First hole band in a continuum model of WSe₂/MoSe₂ at 2°

Take a moiré period of 9.5 nm and a mass of 0.43 mₑ, rounded so that a wave p = (h, j), in reciprocal vectors 60° apart, costs 52|p|² = 52(h² + hj + j²) meV. Summing over g = (1, 0), (−1, 1), (0, −1), and with illustrative couplings, one valley's holes see −22 Σ cos(g·r + 140°). K is (1/3, 1/3). With bands E₁(k) ≤ E₂(k) ≤ …, bound the first one's width W and the gap Δ = min E₂ − max E₁.

Bounds not marked as approximate are rounded outwards (lower ones down, upper ones up), scaled squared distances up and margins down. Percentages and bounds on W and Δ come from the printed numbers.

The potential is at least −62.1, so H ≥ 52|p|² − 62.1. Using that on the waves beyond a cutoff, in the Schur complement, gives a lower matrix to set against Ritz's. At Γ and ±K, combine each wave with its turns by 120°, which takes (1, 0) to (−1, 1), and by 240°, weighted by 1, ωᵐ and ω²ᵐ, with ω = exp(2πi/3). H conserves this rotation index m, and the waves with |p|² ≤ 1/3 give these small matrices:

k | m | diagonal entry | lowest level ≤ | with more waves
Γ | 0 | 0 | 0 | [−15.18, −15.17]
Γ | 1 | – | – | [37.34, 37.35]
Γ | 2 | – | – | [37.34, 37.35]
K | 0 | 52/3 − 22 cos 140° ≈ 34.19 | 34.19 | [24.59, 24.60]
K | 1 | 52/3 − 22 cos 260° ≈ 21.154 | 21.16 | [17.81, 17.82]
K | 2 | 52/3 − 22 cos 20° ≈ −3.3399 | −3.33 | [−11.69, −11.68]

Time reversal gives −K the levels of K, with m = 1 and 2 exchanged. In the whole zone |k| ≤ 1/√3, and one lower matrix serves for all levels below 39 if the omitted waves lie higher:

waves | omitted waves at least | upper − lower for E₁ and E₂ at the corners
13 | 52(√4 − 1/√3)² − 62.1 ≈ 43 | up to about 76
19 | 52(√7 − 1/√3)² − 62.1 ≈ 160 | up to about 0.13
37 | 52(√12 − 1/√3)² − 62.1 ≈ 371 | up to about 0.00033

The symmetry k → −k, the rotations and a mirror with complex conjugation leave 1/12 of the zone, a triangle with corners Γ = (0, 0), M = (1/2, 0) and K = (1/3, 1/3). Cut it into cells, and let μ ≤ E₁ be the lower matrix's least eigenvalue. For any point c, μ − 52|k − c|² is concave in k, so its least value at the corners bounds the whole cell. With rounded entries, four triangles give E₁ ≥ −15.49:

corners | μ there | c | 52 × squared distance to c | least difference
Γ, (1/4, 0), (1/12, 1/12) | −15.18, −13.80, −14.67 | (0.07, 0) | 0.26, 1.69, 0.43 | −15.49
(1/12, 1/12), (1/4, 0), (1/6, 1/6) | −14.67, −13.80, −13.41 | (0.1, 0.08) | 0.02, 0.88, 0.93 | −14.69
(1/6, 1/6), M, K | −13.41, −12.12, −11.69 | (0.28, 0.15) | 0.59, 1.98, 2.41 | −14.10
(1/4, 0), M, (1/6, 1/6) | −13.80, −12.12, −13.41 | (0.28, 0.05) | 0.26, 2.08, 0.69 | −14.20

From above, freeze each cell's lowest state at its centre. Its energy is convex in k, so the corners prove E₁ ≤ −9.88, as the worst cell keeps the better bound that the same test gave on a larger cell, from which it was cut:

corners | frozen state's energy there | bound kept from a larger cell
Γ, (1/4, 0), (1/6, 1/6) | −14.23, −13.46, −12.79 | –
(1/6, 1/6), (1/3, 1/12), K | −12.36, −12.15, −9.51 | −9.88 on (1/6, 1/6), M, K
(1/4, 0), M, (1/6, 1/6) | −13.30, −9.97, −12.72 | –
(1/3, 1/12), M, K | −11.88, −11.34, −9.97 | –

E₂ is bounded from below like E₁, after adding to the lower matrix a large multiple of the projector on the centre's lowest state, which has rank one. Conversely, E₁ ≤ −15.17006 at Γ, E₁ ≥ −11.68066 at K and E₂ ≤ 16.68812 at M, so Δ ≤ 28.36878 and W ≥ 3.48940. The slack is the distance to that, as a share of it. Now bisect the worst cell repeatedly, each half keeping its parent's bound if that is better. Here the corner values and distances aren't rounded.

triangles, at most | min E₁ ≥ | max E₁ ≤ | min E₂ ≥ | W ≤ | slack | time
4 | −15.44 | −9.88 | 15.38 | 5.56 | 59% | 73 ms
16 | −15.18 | −11.52 | 16.66 | 3.66 | 4.9% | 0.4 s
64 | −15.17013 | −11.68013 | 16.68785 | 3.49000 | 0.017% | 1.1 s

So 3.48940 ≤ W ≤ 3.49000 and 28.36798 ≤ Δ ≤ 28.36878 meV. The band is isolated, with Δ/W ≥ 8.1, and has m = 0, 2 and 1 at Γ, K and −K.

As the amplitude varies from its 22 meV, these are the lowest state's m and the least margin by which it lies below the next:

amplitude | Γ | K | −K
2 | 0, by 50 | 2, by 2.2 | 1, by 2.2
6 | 0, by 47 | 2, by 7.2 | 1, by 7.2
20 | 0, by 51 | 2, by 26 | 1, by 26
60 | 0, by 79 | 2, by 75 | 1, by 75